Covering a molecule with small reduced density matrices: 6 electrons in 6 orbitals of the molecule BC(=C)S with its S–C2–C3–H7 dihedral at 95°

The molecule C₂H₅BS (SMILES BC(=C)S, with its heavy atoms numbered from the left), turned about its C2–C3 bond so that the dihedral S–C2–C3–H7 is 95° (from 180°). Bond lengths in Å: B–C2 1.54; C2–C3 1.34; C3–H8 1.08. We keep 6 electrons in 6 localized RHF/6-31G orbitals, and freeze the other 32. Filled in the mean field: 1 = σ(C2–C3), 2 = σ(C3–H8), 3 = π(B–C2–C3). Empty: 4 = π*(C2–C3), 5 = σ*(C3–H8), 6 = σ*(C2–C3).

H = Σ h_pq E_pq + ½ Σ (pq|rs)(E_pq E_rs − δ_qr E_ps), where E_pq = a_p†a_q + b_p†b_q, and a and b annihilate up and down electrons. Our bounds are for this finite model, defined by these rounded integrals, with h_pq = h_qp, (pq|rs) = (qp|rs) = (rs|pq) and all others zero. Repulsion integrals under 10 were replaced by their mean field. All energies are in millihartree.
h11 = −3391, h22 = −2887, h33 = −2359, h44 = −2373, h55 = −1992, h66 = −2108, h12 = −132, h13 = 89, h15 = −40, h16 = 110, h23 = 99, h24 = −17, h25 = −308, h26 = 85, h34 = 145, h35 = 23, h45 = 70, h56 = 49
(11|11) = 757, (11|22) = 414, (11|33) = 473, (11|44) = 515, (11|55) = 420, (11|66) = 681, (22|22) = 695, (22|33) = 332, (22|44) = 418, (22|55) = 644, (22|66) = 422, (33|33) = 420, (33|44) = 425, (33|55) = 327, (33|66) = 465, (44|44) = 491, (44|55) = 410, (44|66) = 518, (55|55) = 646, (55|66) = 425, (66|66) = 667
(12|12) = 16, (13|13) = 47, (14|14) = 30, (15|15) = 19, (16|16) = 146, (23|23) = 14, (24|24) = 30, (25|25) = 160, (26|26) = 21, (34|34) = 116, (36|36) = 24, (45|45) = 20, (46|46) = 39, (56|56) = 21
(11|15) = −11, (11|23) = −14, (11|25) = 105, (11|26) = −31, (22|12) = 22, (22|13) = −14, (22|15) = 25, (22|16) = −88, (22|24) = 17, (22|34) = −100, (22|35) = −12, (33|13) = −16, (33|16) = 27, (33|23) = −10, (33|25) = 57, (33|26) = −18, (33|34) = 36, (33|45) = 10, (44|16) = −20, (44|25) = 93, (44|26) = −12, (44|34) = −24, (55|12) = 15, (55|13) = −10, (55|15) = 19, (55|16) = −90, (55|24) = 13, (55|25) = −15, (55|34) = −94, (55|35) = −12, (66|13) = −10, (66|16) = 13, (66|23) = −12, (66|25) = 106, (66|26) = −23, (66|45) = 11
(12|15) = 15, (12|16) = −13, (12|26) = −13, (12|56) = −14, (13|24) = −15, (13|45) = −10, (13|46) = 38, (14|24) = 11, (14|36) = 24, (15|26) = −12, (15|56) = −17, (16|25) = −38, (16|26) = −10, (16|34) = 98, (23|24) = −19, (23|45) = −14, (24|35) = −13, (24|45) = 21, (24|46) = −14, (25|34) = −33, (25|56) = 10, (26|34) = −10, (26|56) = 17, (35|45) = −11

We want to raise a lower bound on the energy E of the lowest singlet by treating small clusters of orbitals exactly. Which clusters should they be, and how much does it matter that they agree where they overlap? The variational 2-RDM (two-electron reduced density matrix) lower bound, or bootstrap, is a semidefinite program. Its unknowns are the one- and two-body moments (expectation values), and it minimizes ⟨H⟩ under conditions that the true state meets. The moments that it finds, the minimizer, need not be those of any state. They can be taken real, and averaged over spin rotations. We start with the sum rules ⟨N⟩ = 6, ⟨E_pq N⟩ = 6⟨E_pq⟩ and ⟨S²⟩ = 0, and with ⟨O†O⟩ ≥ 0 for every O that removes two electrons (the P condition), adds two (Q) or moves one (G). At each step we try several further conditions, and keep the cheapest that gains at least half as much as the best.

For orbital 1, say, α1 = a1†a1, β1 = b1†b1, α1′ = 1 − α1, n1 = E11, m1 = 2 − n1, S1 is its spin, and s1 and d1 project on single and double occupation. A configuration lists the number of electrons in each orbital. The upper bound comes from a trial state, here the lowest singlet eigenvector, at −10746.906. Its main configurations, with their weights rounded down, are 222000 93.4%, 220200 3.7%, 202020 0.76%, 121101 0.74%, 221100 0.32%, 022002 0.26%. Numbers are computed in floating point unless they are called proved. Proved bounds are rounded outwards. Unproved energies and gains can be off by 1 in their last digit, as we round them so that they add up. Working uses the printed numbers, an expectation value given without working uses the unrounded moments, and a 0 may be a small number rounded.

Step 1. P, Q and G give −10752.527, which leaves a gap of 5.621. We show a few of the moments, rounded, in units of 10⁻⁴. We mostly pick ones that differ a lot from the trial state's, or that a test below depends on.
moment | meaning | trial state | minimizer
d6 | σ*(C2–C3) doubly occupied | 32 | 44
m2m3 | holes in σ(C3–H8) times holes in π(B–C2–C3) | 54 | 144
n4n5 | electrons in π*(C2–C3) times electrons in σ*(C3–H8) | 50 | 139
S3·S6 | spin correlation of π(B–C2–C3) and σ*(C2–C3) | 19 | 25
S4·S6 | spin correlation of π*(C2–C3) and σ*(C2–C3) | −36 | −43
E52² | a pair from σ(C3–H8) to σ*(C3–H8) | −1788 | −1947
E61E43 | electrons from σ(C2–C3) to σ*(C2–C3) and from π(B–C2–C3) to π*(C2–C3) | −1498 | −1598
Against the trial state, the minimizer changes the terms of H that move no electrons by +7.01. Among the others, it saves most on moving a pair from σ(C3–H8) to σ*(C3–H8) (−2.55), then two electrons from σ(C2–C3) and π(B–C2–C3) to π*(C2–C3) and σ*(C2–C3) (−2.10), then a pair from π(B–C2–C3) to π*(C2–C3) (−1.82).
With K = n4 + n5 + n6 electrons excited, ⟨K(K − 1)⟩/⟨K⟩ would be 1 for double excitations alone. It is 1.03 in the trial state and 1.28 in the minimizer, whose excitations come in larger bunches.

Erdahl's T1 condition is ⟨O†O + OO†⟩ ≥ 0 for any sum O of products of three annihilators. The three-body terms cancel. T2 is like T1, but for products of a creator followed by two annihilators. The negative eigenvalues of the whole T1 matrix, over spin orbitals, add up to −915 in those units, with most weight on products of the orbitals 235 (10%), 245 (9%), 125 (6%) and 346 (6%). Those of T2 add up to −4395, led by 4†25 (5%), 3†25 (5%), 4†34 (4%) and 2†24 (3%).

To find the numbered tests, we scan thousands of simple inequalities at the minimizer, and pick a few that it breaks, favouring short ones with a large estimated gain.

(1) The spin of π(B–C2–C3) can couple to σ*(C2–C3) only while that holds one electron, and S3·S6 is −¾ in a singlet and ¼ in a triplet. So S3·S6 ≤ ¼ s6.
⟨¼ s6 − S3·S6⟩ = ¼(79) − 25 = −5.25, which is impossible. The trial state gives 2.6.

(2) The spin of σ*(C2–C3) can't pair fully with σ(C2–C3) and π*(C2–C3) at once. They have spin j ≤ 1, and its product with a spin ½ is at least −(j + 1)/2. So S6·(S1 + S4) ≥ −s6.
⟨s6 + S1·S6 + S4·S6⟩ = 79 + (−48) + (−43) = −12, which is impossible. The trial state gives 6.1.

We can ask that a few orbitals have a positive reduced density matrix, with only the electron numbers and spins that the other orbitals can complete. Its higher moments are new unknowns, shared with any other condition on those orbitals.
A condition's cost is its number of Lagrange multipliers: one for an equation or inequality, and r(r + 1)/2 for each spin block with r rows, which makes 2034 for P, Q and G. Its least eigenvalue is that of its matrix at the current minimizer, in the moments' units, with a row for each distinct product of operators. Its gain is the rise in the bound when we add it and solve again. A density matrix has a row for each allowed state. Higher moments are chosen to make the least eigenvalue as large as possible, even where kept conditions share them.
We rank the small sets of orbitals by an estimate of their gain, and try the leading ones and a few others. Once we have kept two sets of four orbitals, we rank only sets of three, and try a set of four only if a test points to it or it was a runner-up in the last step.
condition | cost | least eigenvalue | gain
density matrix of {3,6} | 15 | −2.8 | 0.024
density matrix of {1,4,5} | 105 | −1.1 | 0.176
density matrix of {1,4,6} | 105 | −0.44 | 0.173
density matrix of {2,3,4} | 105 | −0.92 | 0.158
density matrix of {2,3,5} | 105 | −1.6 | 0.715
density matrix of {2,4,5} | 105 | −1.4 | 0.728
density matrix of {1,2,5,6} | 860 | −0.66 | 1.754
density matrix of {2,3,4,5} | 860 | −1.2 | 2.186
We keep the density matrix of {2,3,4,5}, and the gap falls to 3.435.

T2′ extends T2 by letting each of its two squares add its own single annihilators, on any of the same orbitals, to O. Braces limit O to some orbitals. Doublet or quartet limits O to that spin. An independent density matrix keeps its higher moments to itself, which matters only if it has two or more orbitals in common with another. Three-positivity is ⟨O†O⟩ ≥ 0 for every O with terms of degree one and three, with the three-body moments as new unknowns.
How much of that density matrix was needed? Each of these follows from it, and is tried in its place.
condition | cost | least eigenvalue | gain | part of its gain
T1 on {2,3,4,5} | 220 | −29 | 1.598 | 73%
quartet T2 on {2,3,4,5} | 300 | −26 | 1.902 | 87%
density matrices of {2,3,4}, {2,3,5}, {2,4,5} and {3,4,5} | 420 | −1.6 | 1.126 | 52%
independent density matrices of {2,3,4}, {2,3,5}, {2,4,5} and {3,4,5} | 420 | – | 1.057 | 48%
T2′ on {2,3,4,5} | 2928 | −54 | 2.030 | 93%
T1 on {2,3,4,5} plus T2′ on {2,3,4,5} | 3148 | – | 2.040 | 93%
three-positivity on {2,3,4,5} | 5732 | −44 | 2.162 | 99%

Step 2.
moment | meaning | trial state | minimizer
d6 | σ*(C2–C3) doubly occupied | 32 | 45
m1m2 | holes in σ(C2–C3) times holes in σ(C3–H8) | 12 | 85
m1n6 | holes in σ(C2–C3) times electrons in σ*(C2–C3) | 205 | 249
m2n6 | holes in σ(C3–H8) times electrons in σ*(C2–C3) | 15 | 85
E61² | a pair from σ(C2–C3) to σ*(C2–C3) | −1083 | −1222
⟨K(K − 1)⟩/⟨K⟩ is 1.22, against 1.03 in the trial state.

(3) W = 3 S1·S6 − 5 S3·S6 vanishes unless σ*(C2–C3) has an unpaired electron. If only orbital 1 has one too, W ≥ −9/4, and if only 3 has, W ≥ −5/4. If both have, W is −½ in the quartet and −3 or 4 in the doublets. So W ≥ −3 s6.
⟨3 s6 + 3 S1·S6 − 5 S3·S6⟩ = 3(76) + 3(−46) − 5(25) = −35, which is impossible. The trial state gives 33.

(4) This tests the amplitude for moving an electron from σ(C2–C3) to σ(C3–H8) with the T1 operators u = a1a3a6 and v = a2a3a6, writing (u,v) for ⟨u†v + vu†⟩.
(u,u) = ⟨α1α3α6 + α1′α3′α6′⟩ = ⟨α6 + α1′α3′ − α1′α6 − α3′α6⟩ = 83 + 17 − 78 − 22 = 0
(v,v) = ⟨α2α3α6 + α2′α3′α6′⟩ = ⟨α6 + α2′α3′ − α2′α6 − α3′α6⟩ = 83 + 10 − 19 − 22 = 52
(u,v) = ⟨−a2†a1α3′ + a2†a1α6⟩ = −2 + 12 = 10
For O = 7u − v, (O,O) = 49(0) + 52 − 14(10) = −88, which is impossible. The trial state gives 66.

condition | cost | least eigenvalue | gain if independent | gain
density matrix of {1,2,3} | 105 | −0.60 | 0.119 | 0.134
density matrix of {1,3,6} | 105 | −0.92 | – | 0.092
density matrix of {1,4,6} | 105 | −0.60 | – | 0.113
density matrix of {2,3,6} | 105 | −1.3 | 0.177 | 0.185
density matrix of {2,5,6} | 105 | −0.37 | 0.019 | 0.028
density matrix of {1,2,3,6} | 860 | −0.67 | 1.282 | 1.422
density matrix of {1,2,5,6} | 860 | −0.66 | 1.299 | 1.322
density matrix of {2,3,4,6} | 860 | −0.70 | 0.547 | 0.769
We keep the density matrix of {1,2,3,6}, and the gap falls to 2.013.

Step 3.
moment | meaning | trial state | minimizer
m3 | holes in π(B–C2–C3) | 930 | 980
n4 | electrons in π*(C2–C3) | 947 | 1001
n5n6 | electrons in σ*(C3–H8) times electrons in σ*(C2–C3) | 10 | 48
E43² | a pair from π(B–C2–C3) to π*(C2–C3) | −3793 | −3900
E61² | a pair from σ(C2–C3) to σ*(C2–C3) | −1083 | −1180

The negative eigenvalues of T1 add up to −367, led by 346 (11%), 125 (10%), 146 (9%) and 136 (9%). Those of T2 add up to −1524, led by 3†34 (4%), 4†34 (4%), 1†34 (4%) and 4†16 (3%).

condition | cost | least eigenvalue | gain if independent | gain
density matrix of {1,2,4} | 105 | 0.06 | 0.000 | 0.001
density matrix of {1,3,4} | 105 | −0.38 | 0.010 | 0.012
density matrix of {1,4,6} | 105 | −0.17 | 0.006 | 0.007
density matrix of {1,5,6} | 105 | 0.15 | 0.000 | 0.000
density matrix of {1,2,5,6} | 860 | −0.49 | 0.551 | 0.686
density matrix of {2,3,4,6} | 860 | −0.10 | 0.021 | 0.232
We keep the density matrix of {1,2,5,6}, and the gap falls to 1.327.

Step 4.
moment | meaning | trial state | minimizer
m3 | holes in π(B–C2–C3) | 930 | 968
n4 | electrons in π*(C2–C3) | 947 | 985
m3n4 | holes in π(B–C2–C3) times electrons in π*(C2–C3) | 1703 | 1793
E43² | a pair from π(B–C2–C3) to π*(C2–C3) | −3793 | −3892
E61² | a pair from σ(C2–C3) to σ*(C2–C3) | −1083 | −1166
Against the trial state, the minimizer changes the terms of H that move no electrons by +2.86. Among the others, it saves most on moving a pair from σ(C2–C3) to σ*(C2–C3) (−1.21), then a pair from π(B–C2–C3) to π*(C2–C3) (−1.15).

condition | cost | least eigenvalue | gain if independent | gain
density matrix of {1,2,4} | 105 | 0.09 | 0.000 | 0.000
density matrix of {1,3,4} | 105 | −0.20 | 0.002 | 0.004
density matrix of {1,3,5} | 105 | 0.25 | 0.000 | 0.000
density matrix of {2,3,4,6} | 860 | −0.12 | 0.067 | 0.238
We keep the density matrix of {2,3,4,6}, and the gap falls to 1.089.

In one more step we solve with 3 conditions, but find none that narrows the gap, so we stop.

These four additions cost 3440. Leaving out each addition in turn would lose 1.536, 0.395, 0.692 and 0.238. For comparison, P, Q and G would leave 3.515 with the density matrices of all triples at a cost of 2100, or 0.863 with all of T1 at a cost of 2695, or 0.094 with all of T2′ at a cost of 30201.

For the conditions that we kept, the Lagrange multipliers write H as a constant plus terms with nonnegative expectation values (a sum-of-squares certificate, too long to print). Rounding them and the trial state, checking in exact arithmetic and rounding the result outwards proves −10747.997 ≤ E ≤ −10746.906.
Evaluating the certificate in the trial state shows where the remaining gap is, rounded so as to add up: 0.043 in P, 0.082 in Q, 0.670 in G, 0.104 in the density matrix of {2,3,4,5}, 0.059 in the density matrix of {1,2,3,6}, 0.074 in the density matrix of {1,2,5,6} and 0.057 in the density matrix of {2,3,4,6}.